Glauber dynamics of the Ising antiferromagnet in a field on the cubic lattice with a site on every edge

Every site of the cubic lattice with a site on every edge (each corner site has 6 neighbours; each edge site has 2 neighbours) has a spin + or −. A configuration's weight has a factor 1/2 per bond with equal spins and 2 per +. At rate 1 each site is redrawn given the rest. Bound the generator's least nonzero decay rate Δ, for all large periodic systems whose sides are multiples of 6 cells.

All bounds and ranges are rounded outwards (lower limits down, upper ones up). The percentage width comes from the printed bounds.

Dobrushin's bound. A one-site difference between two coupled copies heals at rate 1. It spreads to a neighbour no faster than its influence, the total variation by which it changes that neighbour's law. So Δ ≥ 1 − Σ influence. Throughout, outside neighbours are treated as independent, even if shared or adjacent, which only adds cases. A site's law, as one neighbour (the partner) changes, with one row for each value of its odds:
other neighbours | odds +:− without the partner | P(+) if the partner is +, − | influence
corner site:
+++++ | 1:16 | 1/33, 1/9 | 8/99
++++− | 1:4 | 1/9, 1/3 | 2/9
+++−− | 1:1 | 1/3, 2/3 | 1/3
++−−− | 4:1 | 2/3, 8/9 | 2/9
+−−−− | 16:1 | 8/9, 32/33 | 8/99
−−−−− | 64:1 | 32/33, 128/129 | 32/1419
edge site:
+ | 1:1 | 1/3, 2/3 | 1/3
− | 4:1 | 2/3, 8/9 | 2/9
Here weighting corner and edge sites 7:4 multiplies each term by the neighbour's weight over the site's, and 1 − max((24/7)·1/3, (7/2)·1/3) is −1/6, so it fails.

Pairs. Minus the generator is a sum H of projectors hₓ = 1 − (conditional average over site x), which commute unless adjacent, so H² ≥ H + Σ{h,h′} over bonds. Also {h,h′} ≥ −c(th + h′/t) for any t > 0, with c the two sites' maximal correlation given the rest. The largest distinct values:
their odds without each other | joint weights | c²
1:1, 1:1 | [[1,2], [2,1]] | 3²/(3·3·3·3) = 1/9
So the largest c equals the largest influence, and this gains nothing on Dobrushin.

The coefficient of h may depend on the other sites, which h leaves alone. An exact check shows {h,h′} + ah + a′h′ ≥ 0 with these a, listed by the site's odds without its partner, for partner +, −:
corner site: 1:16 → 0.1611, −0.0169; 1:4 → 0.1967, 0.0755; 1:1 → 0.2039, 0.1924; 4:1 → 0.1298, 0.2235; 16:1 → 0.0364, 0.1938; 64:1 → −0.0021, 0.1611
edge site: 1:1 → 0.4832, 0.6445; 4:1 → 0.322, 0.4832
Over its bonds, a site's a add up, for example, to −0.0169 + 5·0.1967 = 0.9666 amid +++++− (corner); 2·0.0755 + 4·0.2039 = 0.9666 amid ++++−− (corner); 3·0.1924 + 3·0.1298 = 0.9666 amid +++−−− (corner); 4·0.2235 + 2·0.0364 = 0.9668 amid ++−−−− (corner); 5·0.1938 − 0.0021 = 0.9669 amid +−−−−− (corner); 2·0.4832 = 0.9664 amid ++ (edge); 0.6445 + 0.322 = 0.9665 amid +− (edge); 2·0.4832 = 0.9664 amid −− (edge). The largest possible sum is 0.9669, so Δ ≥ 0.0331.

Clusters. A semidefinite program shares the products in H² among the bonds and the connected sets of k sites, so that each set's Σb{h,h′} + Σah is ≥ 0 for every boundary. Then Δ ≥ 1 − Σa, summed over the sets that contain a site.
k | shapes | boundary cases | Δ ≥ (each a constant) | Δ ≥ (each a depends on the neighbours) | unknowns in the latter | seconds
2 | 1 | 12 | fails (≈ −0.15) | 0.0336 | 16 | 0.02
3 | 2 | 48 | fails (≈ −0.044) | 0.0812 | 54 | 0.08
4 | 2 | 88 | 0.00703 | 0.0998 | 84 | 0.5
5 | 4 | 259 | 0.0324 | 0.113 | 158 | 9
Without the positive products of non-neighbours, k = 5 gives 0.0641.

Upper bound. Δ ≤ ⟨H²⟩/⟨H⟩ for any test function. Take Σεₓuₓ, with u = 1, −1 on +, − and ε alternating in sign, of size 2:1 on corner and edge sites. With dₓ = hₓuₓ, the ratio is 1 + 2Σ_bonds Re(ε*ε′)⟨dd′⟩/Σ_sites |ε|²⟨d²⟩. Each average lies between its extremes over all boundary conditions of a surrounding patch:
patch | ⟨d²⟩ corner | ⟨d²⟩ edge | ⟨dd′⟩ | Δ ≤
8 sites (0.01 s) | 0.374 to 0.584 | 0.486 to 0.886 | 0.085 to 0.194 | 0.592
10 sites (0.02 s) | 0.381 to 0.584 | 0.499 to 0.875 | 0.087 to 0.19 | 0.580
14 sites (0.03 s) | 0.393 to 0.581 | 0.536 to 0.811 | 0.094 to 0.169 | 0.526
20 sites (0.5 s) | 0.403 to 0.578 | 0.543 to 0.809 | 0.097 to 0.168 | 0.509
Per cell, the last is 1 + (−24·0.097)/(4·0.578 + 3·0.809). So 0.113 ≤ Δ ≤ 0.509, a width of 78% of the upper bound.